A sum of squares for free fermions on a wheel with six spokes

The c are fermion operators, and n = c†c. There are N particles. Enclose the lowest eigenvalue E₀ of
  (a) H = 3n₇ + (c†₁c₂ + c†₁c₆ − 3c†₁c₇ + c†₂c₃ − 3c†₂c₇ + c†₃c₄ − 3c†₃c₇ + c†₄c₅ − 3c†₄c₇ + c†₅c₆ − 3c†₅c₇ − 3c†₆c₇ + h.c.); N = 5
  (b) H = −(c†₁c₂ + c†₁c₆ + c†₁c₇ + c†₂c₃ + c†₂c₇ + c†₃c₄ + c†₃c₇ + c†₄c₅ + c†₄c₇ + c†₅c₆ + c†₅c₇ + c†₆c₇ + h.c.); N = 3

Bounds are rounded outwards (lower ones down, upper ones up). Unless stated otherwise, percentages come from the rounded numbers as printed.

(a) The aim is to write the energy as a constant plus squares A†A, whose means cannot be negative. H is unchanged by complex conjugation and the site permutations (1 2 3 4 5 6) and (1 3)(4 6). Average the ground state over the group that these generate, and write ≃ between operators that then have equal means. Then H ≃ 3n₇ + 12c†₁c₂ − 36c†₁c₇. Take
  A₁ = 2c₁ + 2c₂ + 2c₃ + 3c₄ + 2c₅ + 3c₆ − 6c₇
    A₁†A₁ = 4n₁ + 4n₂ + 4n₃ + 9n₄ + 4n₅ + 9n₆ + 36n₇ + (4c†₁c₂ + 4c†₁c₃ + 6c†₁c₄ + 4c†₁c₅ + 6c†₁c₆ − 12c†₁c₇ + 4c†₂c₃ + 6c†₂c₄ + 4c†₂c₅ + 6c†₂c₆ − 12c†₂c₇ + 6c†₃c₄ + 4c†₃c₅ + 6c†₃c₆ − 12c†₃c₇ + 6c†₄c₅ + 9c†₄c₆ − 18c†₄c₇ + 6c†₅c₆ − 12c†₅c₇ − 18c†₆c₇ + h.c.) ≃ 34n₁ + 36n₇ + 64c†₁c₂ + 66c†₁c₃ + 32c†₁c₄ − 168c†₁c₇
  A₂ = c†₁ + 3c†₂ + 5c†₃ − 3c†₄ + 9c†₅ + 6c†₇
    A₂†A₂ = 161 − n₁ − 9n₂ − 25n₃ − 9n₄ − 81n₅ − 36n₇ − (3c†₁c₂ + 5c†₁c₃ − 3c†₁c₄ + 9c†₁c₅ + 6c†₁c₇ + 15c†₂c₃ − 9c†₂c₄ + 27c†₂c₅ + 18c†₂c₇ − 15c†₃c₄ + 45c†₃c₅ + 30c†₃c₇ − 27c†₄c₅ − 18c†₄c₇ + 54c†₅c₇ + h.c.) ≃ 161 − 125n₁ − 36n₇ + 48c†₁c₂ − 100c†₁c₃ − 48c†₁c₄ − 180c†₁c₇
  (Σn − 5) ≃ −5 + 6n₁ + n₇, whose mean is 0
Let W = 3A₁†A₁ + 2A₂†A₂ + 25(Σn − 5), and compare it with the energy term by term:
operator | coefficient in W | in 24H
c†₁c₂ | 3·64 + 2·48 = 288 | 288
c†₁c₇ | 3·(−168) + 2·(−180) = −864 | −864
n₇ | 3·36 + 2·(−36) + 25 = 61 | 72
n₁ | 3·34 + 2·(−125) + 25·6 = 2 | 0
c†₁c₃ | 3·66 + 2·(−100) = −2 | 0
c†₁c₄ | 3·32 + 2·(−48) = 0 | 0
1 | 2·161 + 25·(−5) = 197 | 0
So 24H ≃ W − 197 − 2n₁ + 11n₇ + 2c†₁c₃. As ⟨W⟩ ≥ 0 and products of n's have means in [0, 1] and the other terms in [−½, ½], E₀ ≥ (−197 − 2 − 1)/24 = −25/3 ≥ −8.3334.

For an upper bound, take the product (unnormalized; a ket lists its sites' occupations, and its own creation operators stand in the order of those sites):
  |1⟩ on site 1
  5|111100⟩ − 5|111010⟩ − 2|110101⟩ + 2|110011⟩ + 5|101110⟩ + 4|101101⟩ − 4|101011⟩ + 2|100111⟩ − 5|011110⟩ − 4|011101⟩ + 4|011011⟩ − 2|010111⟩ on sites 2, 3, 4, 5, 6 and 7, with ⟨c†₂c₃⟩ = ⟨c†₅c₆⟩ = −61/180, ⟨c†₂c₇⟩ = ⟨c†₃c₇⟩ = ⟨c†₄c₇⟩ = ⟨c†₅c₇⟩ = ⟨c†₆c₇⟩ = 2/9, ⟨c†₃c₄⟩ = ⟨c†₄c₅⟩ = −4/45, ⟨n₇⟩ = 4/9
The blocks are created one after another. Between two of them, hopping has mean 0, and densities are independent. This gives 4·(−61/180) − 30·(2/9) + 4·(−4/45) = −377/45 from the hopping and 3·(4/9) = 4/3 from the site terms. So ⟨H⟩ = −317/45 ≤ −7.0444.

Hence −8.3334 ≤ E₀ ≤ −7.0444, a gap of 15% of the energy that the trial state gains by hopping (8.378). Numerically (uncertified) E₀ ≈ −7.8655, so the upper bound has 64% of the slack. Of the unrounded lower bound's slack in the ground state, in shares rounded to add up, the squares in turn hold 31%, 10%, and the leftover terms 59%.

(b) Average as before. Then H ≃ −12c†₁c₂ − 12c†₁c₇. Take
  A₁ = c₁ + 8c₄ − 6c₅ + 6c₆ − 6c₇
    A₁†A₁ = n₁ + 64n₄ + 36n₅ + 36n₆ + 36n₇ + (8c†₁c₄ − 6c†₁c₅ + 6c†₁c₆ − 6c†₁c₇ − 48c†₄c₅ + 48c†₄c₆ − 48c†₄c₇ − 36c†₅c₆ + 36c†₅c₇ − 36c†₆c₇ + h.c.) ≃ 137n₁ + 36n₇ − 156c†₁c₂ + 84c†₁c₃ + 16c†₁c₄ − 108c†₁c₇
  A₂ = 2c†₂ + 6c†₃ + 9c†₄ + 4c†₅ + 6c†₇
    A₂†A₂ = 173 − 4n₂ − 36n₃ − 81n₄ − 16n₅ − 36n₇ − (12c†₂c₃ + 18c†₂c₄ + 8c†₂c₅ + 12c†₂c₇ + 54c†₃c₄ + 24c†₃c₅ + 36c†₃c₇ + 36c†₄c₅ + 54c†₄c₇ + 24c†₅c₇ + h.c.) ≃ 173 − 137n₁ − 36n₇ − 204c†₁c₂ − 84c†₁c₃ − 16c†₁c₄ − 252c†₁c₇
Let W = A₁†A₁ + A₂†A₂:
operator | in W | in 30H
c†₁c₂ | −156 − 204 = −360 | −360
c†₁c₇ | −108 − 252 = −360 | −360
n₁ | 137 − 137 = 0 | 0
c†₁c₄ | 16 − 16 = 0 | 0
c†₁c₃ | 84 − 84 = 0 | 0
n₇ | 36 − 36 = 0 | 0
1 | 173 | 0
So 30H ≃ W − 173. As ⟨W⟩ ≥ 0, E₀ ≥ −173/30 ≥ −5.7667.

For an upper bound, take the product:
  2|11000⟩ + 6|10100⟩ + 6|10010⟩ + 5|10001⟩ + 5|01100⟩ + 6|01010⟩ + 3|01001⟩ + 2|00110⟩ − 3|00101⟩ − 5|00011⟩ on sites 1, 2, 3, 4 and 7, with ⟨c†₁c₂⟩ = ⟨c†₃c₄⟩ = 81/209, ⟨c†₁c₇⟩ = ⟨c†₄c₇⟩ = 42/209, ⟨c†₂c₃⟩ = 15/209, ⟨c†₂c₇⟩ = ⟨c†₃c₇⟩ = 5/19
  |10⟩ + |01⟩ on sites 5 and 6, with ⟨c†₅c₆⟩ = 1/2
This gives −4·(81/209) − 4·(42/209) − 2·(15/209) − 4·(5/19) − 2·(1/2) = −951/209 from the hopping. So ⟨H⟩ = −951/209 ≤ −4.5502.

Hence −5.7667 ≤ E₀ ≤ −4.5502, a gap of 27% of the energy that the trial state gains by hopping (4.550). Numerically E₀ ≈ −5.6458, so the upper bound has 90% of the slack. The squares hold 12%, 88%.